The critical coupling of a confined well in five dimensions

(a) A particle in five dimensions is kept in r < 1, with ∂ψ/∂n = −2ψ at r = 1. It has H = p² − λv, with ħ = 1 and v = r. Enclose the coupling λ₁ above which it has a negative level with angular momentum ℓ = 2.
(b) As in (a), with v = r³.
(c) As in (a), with v = r⁴.

Bounds are rounded outwards (lower ones down, upper ones up), and β is rounded up. Gaps and percentages come from the rounded numbers as printed.

(a) Writing ψ = r²Yf(r), with Y a spherical harmonic, makes f a radial function in 9 dimensions, with ∇²f = f″ + 8f′/r and weight r⁸. The wall sets f′(1) = −4f(1). Let G invert f ↦ −∇²f; here Grⁿ = ((n + 6)/4 − rⁿ⁺²)/((n + 2)(n + 9)). Then 1/λ₁ is the top eigenvalue of the positive Birman–Schwinger operator K = Gv. The trace of K is (Gv)(0) = 7/120, so λ₁ ≥ 120/7 > 17.142.

For f > 0 and g = Kf, −∇²g = vf, so Barta's inequality and the Rayleigh quotient of g give inf f/g ≤ λ₁ ≤ ∫vfg/∫vg². Integrals use ∫rⁿ = 1/(n + 9) with the weight.

With f = 1, vf = r and g = (1/120)h, where h = 7 − 4r³.
  (7 − 4r³)(f/g − 120/7) = 480r³/7 ≥ 0
  ∫vfh = 7/10 − 4/13 = 51/130
  ∫vh² = 49/10 − 56/13 + 1 = 207/130
So λ₁ ≥ 120/7 > 17.142 and λ₁ ≤ 120·(51/130)/(207/130) = 680/23 < 29.566.

With f = 7 − 4r³, vf = 7r − 4r⁴ and g = (1/1560)h, where h = 437 − 364r³ + 80r⁶.
  (437 − 364r³ + 80r⁶)(f/g − 199/8) = 397/8 + 5629r³/2 − 1990r⁶ = r³(1 − r)(1990 + 1990r + 1990r²) + 1649r³/2 + 397/8 ≥ 0
  ∫vfh = 3059/10 − 4296/13 + 126 − 320/19 = 208953/2470
  ∫vh² = 190969/10 − 24472 + 12651 − 58240/19 + 3200/11 = 9408231/2090
So λ₁ ≥ 199/8 = 24.875 and λ₁ ≤ 1560·(208953/2470)/(9408231/2090) < 29.317.

By the trace, K's other eigenvalues are at most 7/120 − 116151/3405160 ≤ 0.025 = β. This f has ∫vf² = 49/10 − 56/13 + 1 = 207/130, and Temple's inequality for K gives λ₁ ≥ (∫vfg − β∫vf²)/(∫vg² − β∫vfg) = (69651/1284400 − 0.025·(207/130))/(1045359/565136000 − 0.025·(69651/1284400)) > 29.189.

So 29.189 ≤ λ₁ ≤ 29.317, a gap of 0.44% of λ₁ itself. Numerically (uncertified) λ₁ ≈ 29.3018. On the same scale the lower bounds 17.142, 17.142, 24.875 and 29.189 miss it by 41%, 41%, 15% and 0.38%, and the upper bounds 29.566 and 29.317 by 0.90% and 0.052%.

(b) The trace of K is (Gv)(0) = 3/80, so λ₁ ≥ 80/3 > 26.6666.

With f = 1, vf = r³ and g = (1/240)h, where h = 9 − 4r⁵.
  (9 − 4r⁵)(f/g − 80/3) = 320r⁵/3 ≥ 0
  ∫vfh = 3/4 − 4/17 = 35/68
  ∫vh² = 27/4 − 72/17 + 8/11 = 2425/748
So λ₁ ≥ 80/3 > 26.6666 and λ₁ ≤ 240·(35/68)/(2425/748) = 3696/97 < 38.1031.

With f = 9 − 4r⁵, vf = 9r³ − 4r⁸ and g = (1/1360)h, where h = 347 − 204r⁵ + 32r¹⁰.
  (347 − 204r⁵ + 32r¹⁰)(f/g − 141/4) = 33/4 + 1751r⁵ − 1128r¹⁰ = r⁵(1 − r)(1128 + 1128r + 1128r² + 1128r³ + 1128r⁴) + 623r⁵ + 33/4 ≥ 0
  ∫vfh = 1041/4 − 3224/17 + 552/11 − 128/27 = 2343625/20196
  ∫vh² = 120409/12 − 8328 + 31912/11 − 4352/9 + 32 = 1645625/396
So λ₁ ≥ 141/4 = 35.25 and λ₁ ≤ 1360·(2343625/20196)/(1645625/396) = 299984/7899 < 37.9775.

By the trace, K's other eigenvalues are at most 3/80 − 7899/299984 ≤ 0.012 = β. This f has ∫vf² = 27/4 − 72/17 + 8/11 = 2425/748, and Temple's inequality for K gives λ₁ ≥ (∫vfg − β∫vf²)/(∫vg² − β∫vfg) = (468725/5493312 − 0.012·(2425/748))/(65825/29297664 − 0.012·(468725/5493312)) > 37.9627.

So 37.9627 ≤ λ₁ ≤ 37.9775, a gap of 0.039% of λ₁ itself. Numerically (uncertified) λ₁ ≈ 37.97390. On the same scale the lower bounds 26.6666, 26.6666, 35.2500 and 37.9627 miss it by 30%, 30%, 7.2% and 0.029%, and the upper bounds 38.1031 and 37.9775 by 0.34% and 0.0095%.

(c) The trace of K is (Gv)(0) = 5/156, so λ₁ ≥ 156/5 = 31.2.

With f = 1, vf = r⁴ and g = (1/156)h, where h = 5 − 2r⁶.
  (5 − 2r⁶)(f/g − 156/5) = 312r⁶/5 ≥ 0
  ∫vfh = 5/13 − 2/19 = 69/247
  ∫vh² = 25/13 − 20/19 + 4/25 = 6363/6175
So λ₁ ≥ 156/5 = 31.2 and λ₁ ≤ 156·(69/247)/(6363/6175) = 29900/707 < 42.30.

By the trace, K's other eigenvalues are at most 5/156 − 707/29900 ≤ 0.0085 = β. This f has ∫vf² = 1/13, and Temple's inequality for K gives λ₁ ≥ (∫vfg − β∫vf²)/(∫vg² − β∫vfg) = (23/12844 − 0.0085·(1/13))/(707/16697200 − 0.0085·(23/12844)) = 379652/9057 > 41.91.

So 41.91 ≤ λ₁ ≤ 42.30, a gap of 0.92% of λ₁ itself. Numerically (uncertified) λ₁ ≈ 42.194. On the same scale the lower bounds 31.20, 31.20 and 41.91 miss it by 26%, 26% and 0.67%, and the upper by 0.25%.